Eight strictly correlated electrons in a dome-shaped cloud with a Gaussian core

In continuous three-dimensional space, eight electrons have a density ρ that is the sum of a part ∝ exp(−r²), holding 2, and a part ∝ (1 − r²/16) for r < 4, holding 6. Pairs at distance d repel with w = 1/√(d² + 0.25). V is the least mean repulsion of any plan, a joint distribution of the 8 positions with density ρ.

Bounds on V are rounded outwards (lower ones down, upper ones up), and percentages come from the printed numbers.

A first bound uses only ∫r²ρ = 2·1.5 + 6·(48/7) = 309/7. As Σ_{i<j} d² = 8Σ|r_i|² − |Σr_i|², the mean d² of the 28 pairs is at most (2/7)·(309/7) ≈ 12.61, and since w is falling and convex in d², V is at least 28 times w at that d²: V ≥ 7.80.

Upper bounds. The mean number N(r) within r is 1, 2, … at r = 0.965, 1.38, 1.79, 2.20, 2.58, 2.93, 3.31. Cut ρ into 1600 thin shells of equal weight, deal them into 200 equally likely configurations, optimize each one's angles and rotate it at random. Placing electrons at N(r) = t, 1 + t, 2 + t, … for 0 < t < 1 gives V ≤ 9.0243, the zigzag t, 2 − t, 2 + t, 4 − t, 4 + t, … gives 8.9890, and annealing the deal gives 8.9839 (5 s).

Lower bounds. Suppose w ≥ g = u(r) + u(r′) + Σ_{l≤L} K_l(r, r′) P_l(cos θ) at all radii and mutual angles θ, where each kernel K_l is positive semidefinite. Summed over all pairs and self-pairs, its term is a sum of squared multipole moments, which average at least those of ρ (zero for l > 0). So V ≥ 7∫ρu + ½∬ρρK₀ − ½Σ∫ρK_l(r, r). A semidefinite program finds g in 18 radial splines, and interval arithmetic checks it everywhere, lowering it slightly where needed. Gaps to the best plan are relative to its repulsion:
L | unknowns | V ≥ | gap | time | g at r = r′ = 2.2
0 | 171 | 7.0623 | 21% | 5 s | 0.226
1 | 342 | 8.7678 | 2.4% | 6 s | 0.315 + 0.124 cos θ
2 | 513 | 8.9685 | 0.17% | 7 s | 0.340 + 0.159 cos θ + 0.045 P₂
3 | 684 | 8.9793 | 0.051% | 8 s | 0.351 + 0.179 cos θ + 0.067 P₂ + 0.014 P₃
4 | 855 | no gain | 0.051% | 8 s | 0.351 + 0.179 cos θ + 0.067 P₂ + 0.014 P₃
Terms of g under 0.0005 in size are left out.

So 8.9793 ≤ V ≤ 8.9839. What follows is uncertified.

The bound's derivative approximates the Kantorovich potential v = δV/δρ; a trap −v would balance the repulsion. The last three columns are averages over the best plan, for an electron at r and for the count within r:
r | N(r) | ρ | v − v(3.7) | outward force | distance to nearest neighbour | count's variance
0.51 | 0.20 | 0.33 | 1.68 | 0.36 | 1.8 | 0.16
0.77 | 0.59 | 0.25 | 1.57 | 0.49 | 1.6 | 0.24
1.1 | 1.32 | 0.16 | 1.39 | 0.58 | 1.9 | 0.29
1.4 | 2.06 | 0.10 | 1.20 | 0.62 | 1.9 | 0.60
1.7 | 2.78 | 0.066 | 1.01 | 0.62 | 1.9 | 0.49
2 | 3.50 | 0.049 | 0.825 | 0.60 | 2.2 | 0.59
2.3 | 4.26 | 0.039 | 0.651 | 0.56 | 2.4 | 0.31
2.6 | 5.07 | 0.033 | 0.489 | 0.52 | 2.5 | 0.66
2.9 | 5.91 | 0.027 | 0.339 | 0.48 | 2.6 | 0.75
3.2 | 6.73 | 0.020 | 0.202 | 0.44 | 2.8 | 0.27
3.5 | 7.43 | 0.013 | 0.0773 | 0.40 | 2.8 | 0.25
3.7 | 7.78 | 0.0081 | 0 | 0.38 | 3.2 | 0.17

How closely the rounded series for g follow w at r = r′ = 2.2 (rounded and not yet lowered, they can slightly exceed it):
θ | w | L = 1 | L = 2 | L = 4
15° | 1.313 | 0.435 | 0.534 | 0.595
30° | 0.804 | 0.422 | 0.506 | 0.552
45° | 0.569 | 0.403 | 0.464 | 0.492
60° | 0.443 | 0.377 | 0.414 | 0.426
75° | 0.367 | 0.347 | 0.363 | 0.366
90° | 0.317 | 0.315 | 0.318 | 0.318
105° | 0.284 | 0.283 | 0.281 | 0.283
120° | 0.260 | 0.253 | 0.255 | 0.259
150° | 0.234 | 0.208 | 0.230 | 0.233
180° | 0.226 | 0.191 | 0.226 | 0.225

Each program's dual is a relaxed pair distribution. In any plan 8 + 2⟨Σ_{i<j} P_l(cos θ)⟩ is a mean square, but these distributions need to keep it nonnegative only for l ≤ L:
l | L = 1 | L = 2 | L = 4 | plan
1 | 0.3 | 0.2 | 0.2 | 0.1
2 | −16 | 1.1 | 1.6 | 1.8
3 | 18 | −5 | 0.2 | 0.1
4 | 20 | 28 | 23 | 22
5 | −1.2 | −0.5 | 4 | 0.7
6 | 2.3 | 13 | 11 | 14

Some of the plan's configurations, as radii and angles from the outermost, with their repulsion before rounding:
3.8 at 0°, 2.7 at 129°, 2.7 at 128°, 2.6 at 118°, 1.8 at 69°, 1.6 at 62°, 1.6 at 61°, 0.40 at 176°: repulsion 8.98
3.7 at 0°, 2.9 at 134°, 2.8 at 127°, 2.4 at 102°, 2.0 at 80°, 1.5 at 60°, 1.4 at 54°, 0.59 at 177°: repulsion 8.99
3.6 at 0°, 3.3 at 165°, 2.4 at 98°, 2.3 at 97°, 2.0 at 84°, 2.0 at 83°, 0.91 at 20°, 0.72 at 179°: repulsion 8.97
3.5 at 0°, 3.4 at 173°, 2.3 at 94°, 2.2 at 91°, 2.2 at 90°, 2.1 at 87°, 0.83 at 8°, 0.78 at 180°: repulsion 8.96
3.4 at 0°, 3.1 at 123°, 3.1 at 123°, 2.6 at 100°, 1.9 at 80°, 1.2 at 60°, 1.2 at 60°, 0.92 at 179°: repulsion 8.98